Weighted clusters for the spin-1 Heisenberg model with single-ion anisotropy on the rectangular lattice, J = (1, 0.2), Δ = 1, D = 2

Spins 1 sit on the infinite rectangular lattice (a square lattice of coupled chains). Its 2D cell has one site (A), and A(1,0) is A shifted by (1,0) cells. Each cell's two bonds form two symmetry classes:
class 1, J₁ = 1: A–A(1,0) (making chains)
class 2, J₂ = 0.2: A–A(0,1) (making chains)
H = Σ J (SˣᵢSˣⱼ + SʸᵢSʸⱼ + Δ SᶻᵢSᶻⱼ) + D Σ (Sᶻᵢ)² counts each bond once, with Δ = 1, D = 2 and ħ = 1. Bound the ground-state energy per site, e.

Bounds are rounded outwards (lower ones down, upper ones up). Unless stated otherwise, gaps and percentages come from the printed numbers.

Let t₁, t₂ be the means of ⟨SˣSˣ + SʸSʸ⟩ over each class, z₁, z₂ those of ⟨SᶻSᶻ⟩ over each class and q that of ⟨(Sᶻ)²⟩ over the sites. Then e = t₁ + 0.2 t₂ + z₁ + 0.2 z₂ + 2q. One bond splits by its total Sᶻ, with levels −2, 1, −1, −1, 1, 1 in class 1; −0.4, 0.2, −0.2, −0.2, 0.2, 0.2 in class 2. (Sᶻ)² is 0 or 1. Term by term, e ≥ −2 − 0.4 = −2.4000.

Any state bounds e from above. These repeat a unit along the given cell vectors, perhaps with commuting or disjoint gates on top, so that interval arithmetic can evaluate them on the infinite lattice.
optimized unit | repeated by | e ≤
two unentangled spins | (1,1) (1,−1) | −0.4083
one 10-site cluster | (3,−1) (1,3) | −0.5818
one 10-site and one 4-site cluster joined by two 3-site gates | (4,−2) (1,3) | −0.6022

For Anderson's cluster bound, spread one cell's total couplings, 1 for t₁, 0.2 for t₂, 1 for z₁, 0.2 for z₂ and 2 for q, over the matching terms in a cluster, to make an operator W. Averaged over its symmetry copies, ⟨W⟩ = e in the ground state, so e ≥ λ for its lowest eigenvalue λ. The weights can be tuned, and other terms added with weights that cancel over equivalent places, since neither changes that average. These are five of 21 clusters tried with tuned weights, each the best trade-off of bound and simplicity in its size range, except III, picked as a weaker contrast:
I, a class-2 bond with two of its six neighbours: A, A(0,1), A(−1,0), A(1,0)
II, A with its four neighbours: A, A(0,1), A(0,−1), A(1,0), A(−1,0)
III, a class-1 bond with four of its six neighbours: A, A(1,0), A(0,1), A(0,−1), A(1,1), A(1,−1)
IV, A with its four neighbours and two further sites: A, A(0,1), A(0,−1), A(1,0), A(−1,0), A(2,0), A(−2,0)
V, A with its four neighbours and four further sites: A, A(0,1), A(0,−1), A(1,0), A(−1,0), A(2,0), A(−2,0), A(3,0), A(−3,0)

The table has certified lower bounds on e, with the number of free weights in brackets. The gap is from a row's best bound to the best trial state's energy, relative to 1.9355, that state's depth below the infinite-temperature energy 4/3.
cluster | sites | bonds by class | equal weights | tuned weights | added pair terms | added three-site terms | gap | seconds
I | 4 | 2+1 | −0.9524 | −0.7826 (2) | none free | none free | 9.3% | 0.3
II | 5 | 2+2 | −1.0258 | −0.7603 (2) | none free | none free | 8.2% | 0.7
III | 6 | 3+4 | −1.0369 | −1.0279 (3) | −1.0279 (4) | −1.0279 (11) | 22% | 1
IV | 7 | 4+2 | −0.8724 | −0.6958 (5) | −0.6910 (9) | −0.6908 (23) | 4.6% | 3
V | 9 | 6+2 | −0.8139 | −0.6788 (8) | −0.6753 (22) | not run | 3.8% | 11
On V, tuned weights close 64% of the gap from −0.8139 and added pair terms 1.7%. The 5 sites of II beat the 6 of III by 0.2676.

Number the sites of V from 1 to 9. Each row's terms share its weight evenly.
for | terms | equal weight | mean in a ground state of that W | tuned weight
t₁ | 1–4, 1–5 | 1/3 | −0.983 | 0.61
t₁ | 4–6, 5–7 | 1/3 | −1.014 | 0.36
t₁ | 6–8, 7–9 | 1/3 | −1.109 | 0.03
t₂ | 1–2, 1–3 | 0.2 | −0.747 | 0.2
z₁ | 1–4, 1–5 | 1/3 | −0.134 | 0.75
z₁ | 4–6, 5–7 | 1/3 | −0.150 | 0.04
z₁ | 6–8, 7–9 | 1/3 | −0.182 | 0.21
z₂ | 1–2, 1–3 | 0.2 | −0.057 | 0.2
q | 1 | 2/9 | 0.386 | 0.87
q | 2, 3 | 4/9 | 0.105 | 0.07
q | 4, 5 | 4/9 | 0.329 | 0.76
q | 6, 7 | 4/9 | 0.348 | 0.27
q | 8, 9 | 4/9 | 0.234 | 0.03
Equal weights let q be 0.105 on site 2 but 0.386 on the equivalent site 1. Tuning gives these two terms the weights 0.035 and 0.87, and both means become 0.302 in a mixture of the tuned W's lowest states. For total Sᶻ = 0, 1, 2, 3, 4, W's lowest levels are −0.6788, −0.6728, −0.6545, −0.6093, −0.5219, and no other sector goes below the least of them. With these rounded weights, interval Cholesky factorization proves W ≥ −0.6789, so e ≥ −0.6789. The table's −0.6788 comes from a separate certificate, with the weights tuned to seven decimals.

That optimum still tells apart operators that the lattice makes equivalent. Added terms equalize the sets (a), (b) and (c) in turn, each the best of up to four tried, using five of the 14 further free weights.
set | added terms | mean just before its turn | weight
(a) | SˣSˣ + SʸSʸ on 1–6, 1–7 | 0.737 | −0.09
(a) | SˣSˣ + SʸSʸ on 4–5 | 0.780 | 0.06
(a) | SˣSˣ + SʸSʸ on 4–8, 5–9 | 0.752 | 0.03
(b) | Sᶻ₁Sᶻ₈, Sᶻ₁Sᶻ₉ | 0.0001 | 0.17
(b) | Sᶻ₅Sᶻ₆, Sᶻ₄Sᶻ₇ | −0.014 | −0.17
(c) | Sᶻ₁Sᶻ₆, Sᶻ₁Sᶻ₇ | −0.003 | −0.01
(c) | Sᶻ₄Sᶻ₅ | −0.003 | −0.13
(c) | Sᶻ₄Sᶻ₈, Sᶻ₅Sᶻ₉ | 0.001 | 0.14
The 13 earlier weights are now 0.77, 0.18, 0.05, 0.2, 0.5, 0.35, 0.15, 0.2, 1.03, 0.07, 0.59, 0.3, 0.01. With this rounding, W ≥ −0.6759, so e ≥ −0.6759, a gain of 0.003. With unrounded weights, the three steps bring 60%, 32% and 8% of the gain. The table's −0.6753 comes from a separate certificate, with all 22 free weights tuned to seven decimals.

The best lower bound is the table's entry for V with added pair terms, whose certificate isn't printed. So −0.6753 ≤ e ≤ −0.6022, which is 0.1939 to 0.2670 below the unentangled state's −0.4083. Diagonalizing 10 sites with periods (3,−1) (1,3) gives an uncertified −0.6622.
uncertified mean | optimum of cluster V | best trial state | difference × coefficient in e
t₁ | −0.9900 | −0.9820 | 0.0080
t₂ | −0.8357 | −0.6135 | 0.0444
z₁ | −0.1136 | −0.1063 | 0.0073
z₂ | −0.0313 | 0.0000 | 0.0063
q | 0.3009 | 0.3044 | 0.0070
The last column adds up to 0.0730, which differs from cluster V's gap of 0.0731 owing to rounding.

Retuning cluster IV, without added terms, at other values of D gives these bounds, beside some of its uncertified means:
D | e ≥ | q
0.5 | −1.3055 | 0.52
1 | −1.0671 | 0.44
1.5 | −0.8644 | 0.37
2.5 | −0.5611 | 0.24
3 | −0.4580 | 0.18
4 | −0.3242 | 0.10
Used as a trial state at another D, the original ground state has energy e + (q)(D − 2), which can't be below that row's bound. Since e ≤ −0.6022, D = 3 gives q ≥ (−0.4580 + 0.6022)/1 ≥ 0.144 and D = 1 gives q ≤ (−1.0671 + 0.6022)/(−1) ≤ 0.465.